Casimir inequalities for a spin-(½, 1, ½) Heisenberg strip with three sites, one square and five hexagons per cell

Each cell n ∈ ℤ has spins aₙ, bₙ and cₙ of lengths ½, 1 and ½ (ħ = 1), and

H = Σₙ [3 aₙ·bₙ + 4 (aₙ·aₙ₊₁ + bₙ·bₙ₊₁ + bₙ·cₙ₊₁ + cₙ·aₙ₊₂)].

Bound the ground-state energy per cell, e, in exact rationals by adding angular momenta.

Bounds and percentage ranges are rounded outwards (lower ends down, upper ends up), but a fraction's decimal after ≈ is rounded to the nearest. The gap and percentages come from the printed bounds.

Averaged over n, let x = ⟨aₙ·bₙ⟩, y = ⟨aₙ·aₙ₊₁⟩, z = ⟨bₙ·bₙ₊₁⟩, u = ⟨bₙ·cₙ₊₁⟩ and v = ⟨cₙ·aₙ₊₂⟩, so that e = 3x + 4y + 4z + 4u + 4v. A block here is two groups of spins, with one coupling inside each and one between them. The pairs in a group of total length A add up to [A(A + 1) − Σs(s + 1)]/2, and groups of lengths A ≥ B have a scalar product in [−B(A + 1), AB]. A block's lowest level is a linear inequality on the means, and a linear program combines these.

Single bonds give x ≥ −1, y ≥ −3/4, z ≥ −2, u ≥ −1 and v ≥ −3/4, so e ≥ −3 − 3 − 8 − 4 − 3 = −21.

Blocks of three spins:
- a₁·(b₁ + a₂) ≥ −½×(3/2 + 1), so x + y ≥ −5/4 (the last optimum had −7/4).
- a₂·(a₁ + a₃) ≥ −½×(1 + 1), so y ≥ −1/2 (was −3/4).
- b₂·(b₁ + b₃) ≥ −1×(2 + 1), so z ≥ −3/2 (was −2).
- c₂·(b₁ + a₄) ≥ −½×(3/2 + 1), so u + v ≥ −5/4 (was −7/4).
Then e = 3(x + y) + y + 4z + 4(u + v) ≥ −15/4 − 1/2 − 6 − 5 = −61/4 = −15.25. An optimal point is x = −3/4, y = −1/2, z = −3/2, u = −1, v = −1/4.

Blocks of four spins:
- a₂·(a₁ + b₂ + a₃) ≥ −½×(2 + 1), so x + 2y ≥ −3/2 (was −7/4).
- a₃·(c₁ + a₂ + b₃) ≥ −½×(2 + 1), so x + y + v ≥ −3/2.
- b₂·(b₁ + b₃ + c₃) ≥ −1×(5/2 + 1), so 2z + u ≥ −7/2 (was −4).
Then e = (x + 2y) + 2(x + y + v) + 2(2z + u) + 2(u + v) ≥ −3/2 − 3 − 7 − 5/2 = −14. An optimal point is x = −2/3, y = −5/12, z = −4/3, u = −5/6, v = −5/12.

Blocks of five spins:
- a₃·(c₁ + a₂ + b₃ + a₄) ≥ −½×(5/2 + 1), so x + 2y + v ≥ −7/4 (was −23/12).
- b₂·(b₁ + a₂ + b₃ + c₃) ≥ −1×(3 + 1), so x + 2z + u ≥ −4 (was −25/6).
Then e = 2(x + 2y + v) + (x + 2z + u) + (2z + u) + 2(u + v) ≥ −7/2 − 4 − 7/2 − 5/2 = −27/2 = −13.5. An optimal point is x = −1/2, y = −1/4, z = −3/2, u = −1/2, v = −3/4. Such blocks of six gain nothing in x, y, z, u and v alone.

All two-group blocks of up to six among nine consecutive spins (ordered a₁, b₁, c₁, a₂, …), with 24 unknowns, stay at −27/2.

From above, take products of blocks in which two groups at full length are coupled to their least total spin. The projection theorem gives the moments, and a bond between blocks has their product. Periods of 1, 2 and 3 cells were searched.
- Single spins, repeated every two cells: point a₁, b₂, c₂ up and b₁, c₁, a₂ down. Then x = −1/2, y = −1/4, z = −1, u = −1/2 and v = −1/4, so e ≤ −19/2 = −9.5.
- Pairs: nothing lower was found.
- Up to five spins, repeated every two cells: couple b₁ + a₄ (spin 3/2) with c₂ to total spin 1, pointing down, so that ⟨b₁·c₂⟩ = −5/6, ⟨c₂·a₄⟩ = −5/12, ⟨bᶻ₁⟩ = −5/6, ⟨aᶻ₄⟩ = −5/12 and ⟨cᶻ₂⟩ = 1/4; likewise b₂ + a₅ with c₃, pointing up. Then x = −25/72, y = −25/144, z = −25/36, u = −5/6 and v = −5/12, so e ≤ −685/72 ≈ −9.5139.

Numerically, locally translation-invariant density matrices on 9 spins certify e ≥ −12.677 (0.5 s for the best cluster tried), and a matrix-product state of bond dimension 32 certifies e ≤ −12.085 (1 s). The gap between the rational bounds −27/2 and −685/72 is 3.99, about 33% of |e| ≈ 12.085. By the numerical bounds, the rational lower bound's own error is 20 to 36% of that gap.

The matrix-product state has x = −0.5568, y = −0.3261, z = −1.2080, u = −0.7084 and v = −0.3613 (uncertified). Its excess over −27/2, which includes its own error, is the sum of each inequality's slack times its multiplier:

inequality | slack | multiplier | product
x + 2y + v ≥ −7/4 | 0.1797 | 2 | 0.3594
x + 2z + u ≥ −4 | 0.3188 | 1 | 0.3188
2z + u ≥ −7/2 | 0.3756 | 1 | 0.3756
u + v ≥ −5/4 | 0.1803 | 2 | 0.3606

These products, from the rounded means, add up to 1.4144.

With coupling J on the y, z, u and v bonds, e = 3x + Jy + Jz + Ju + Jv. Other blocks then matter too:
- a₃·(c₁ + a₂ + a₄) ≥ −½×(3/2 + 1), so 2y + v ≥ −5/4.

J | optimal x, y, z, u, v | e ≥
0 to 3 | −1, −1/4, −1, −1, −1/4 | −3 − (5/2)J
3 to 12 | −1/2, −1/4, −3/2, −1/2, −3/4 | −3/2 − 3J